Diffusion coefficient of a lattice gas whose particles have two internal states

Each site of an infinite chain is empty (0) or holds one particle, in state X or Y. Strings of adjacent sites change at these rates, which add where two rules make the same change:
X0 ⇌ 0X: 2 both ways
X0 ⇌ Y0: 1 both ways
0X ⇌ 0Y: 1 both ways
In equilibrium the sites are independent, and 0, X, Y have probabilities 1/3, 1/3, 1/3. Particles are conserved, so there is no gap: if nothing else is conserved, hydrodynamics predicts that a wave of small wave number k relaxes at the rate Dk². Bound the Green–Kubo coefficient D.

Bounds are rounded outwards (lower ones down, upper ones up). Percentages come from the printed bounds, and the one after “at least” is rounded down.

The density is 2/3, and the particle number's variance per site is χ = 2/9. By the Varadhan–Spohn formula, Dχ is the infimum of ΣPc(d + δG)². The sum is over the forward moves, of probability P, rate c and particle displacement d, and δG is the change in any weighted count G of local patterns. G = 0 gives Dχ ≤ (1/9)(2) = 2/9, so D ≤ 1.

Upper bounds. Let N count a pattern, with * for any site. Scaling one count optimally removes b²/A, where b = ΣPc·d·δG and A = ΣPc·δG². For G = N(XY) − N(YX), the flux Pc splits by (d, δG), apart from (0, 0), as (0, −1): 2/27, (0, 1): 2/27, (1, 0): 8/81, (1, 1): 8/81, (1, 2): 2/81. The distinct gains from a pattern of up to 3 sites that contains no 0, alone or less its mirror image:
G | b | A | D ≤
N(XY) | 2/27 | 4/27 | 0.8334
N(XXY) | 2/81 | 4/81 | 0.9445
N(XY) − N(YX) | 4/27 | 28/81 | 0.7143
N(XXY) − N(YXX) | 4/81 | 76/729 | 0.8948
Together, N(XY) − N(YX) and N(X*Y) − N(Y*X) have A = [[28,−8], [−8,24]]/81 and b = (4/27, 0). The weights −A⁻¹b = (−9/19, −3/19) remove b·A⁻¹b, and give D ≤ 0.6843.

Lower bounds. Take other reversible rates a, of either sign, on the same moves, such that forward minus backward rates in a window equal h(window less its last site) − h(window less its first). Then ΣPa·δG = 0 for every G, and Cauchy–Schwarz gives Dχ ≥ (ΣPad)²/Σ(Pa²/c).
With each rule padded to 2 sites, take a = 2 for X0→0X (c = 2), −1 for X0→Y0 (c = 1), 1 for 0X→0Y (c = 1). Here c counts only the rules as padded. Then h = [X] + [Y], where brackets test a pattern. So Dχ ≥ (2/9)²/(4/9), and D ≥ 1/2.
With each rule padded to 4 sites, take a = 18 for 0X00→00X0 (c = 2), 14 for 0X0X→00XX (c = 2), 14 for 0X0Y→00XY (c = 2), 14 for XX00→X0X0 (c = 2), 10 for XX0X→X0XX (c = 2), 10 for XX0Y→X0XY (c = 2), 14 for YX00→Y0X0 (c = 2), 10 for YX0X→Y0XX (c = 2), 10 for YX0Y→Y0XY (c = 2), −1 for 0X00→0Y00 (c = 1), 1 for 0X0X→0Y0X (c = 1), 1 for 0X0Y→0Y0Y (c = 1), −7 for XX00→XY00 (c = 1), −5 for XX0X→XY0X (c = 1), −5 for XX0Y→XY0Y (c = 1), −7 for YX00→YY00 (c = 1), −5 for YX0X→YY0X (c = 1), −5 for YX0Y→YY0Y (c = 1), 1 for 00X0→00Y0 (c = 1), 7 for 00XX→00YX (c = 1), 7 for 00XY→00YY (c = 1), −1 for X0X0→X0Y0 (c = 1), 5 for X0XX→X0YX (c = 1), 5 for X0XY→X0YY (c = 1), −1 for Y0X0→Y0Y0 (c = 1), 5 for Y0XX→Y0YX (c = 1), 5 for Y0XY→Y0YY (c = 1). Here c counts only the rules as padded. Then h = 17[*X*] − 10[*XX] − 10[*XY] + [*Y*] + 6[*YX] + 6[*YY] + 2[X*X] + 2[X*Y] − 10[XX*] + 8[XXX] + 8[XXY] + 6[XY*] − 8[XYX] − 8[XYY] + 2[Y*X] + 2[Y*Y] − 10[YX*] + 8[YXX] + 8[YXY] + 6[YY*] − 8[YYX] − 8[YYY]. So Dχ ≥ (38/27)²/(1156/81), and D ≥ 361/578.

Optimizing over all patterns, or all such rates, within a window:
sites | independent choices of a | D ≥ | D ≤ | seconds
2 | 1 | 0.5000 | 0.7143 | <0.01
3 | 1 | 0.5000 | 0.6783 | <0.01
4 | 4 | 0.6249 | 0.6696 | 0.1
5 | 8 | 0.6256 | 0.6666 | 0.3
6 | 29 | 0.6475 | – | 0.5

So 0.6475 ≤ D ≤ 0.6666, a width of 2.9% of the upper bound. The uncorrelated estimate G = 0 is too high by at least 50%. With the same rates at other densities (a on 5 sites, G on 4):
density | bound from G = 0 | D ≥ | D ≤
2/11 | 1.000 | 0.8766 | 0.8998
2/5 | 1.000 | 0.7516 | 0.7904
6/7 | 1.000 | 0.5501 | 0.5892
18/19 | 1.000 | 0.5178 | 0.5516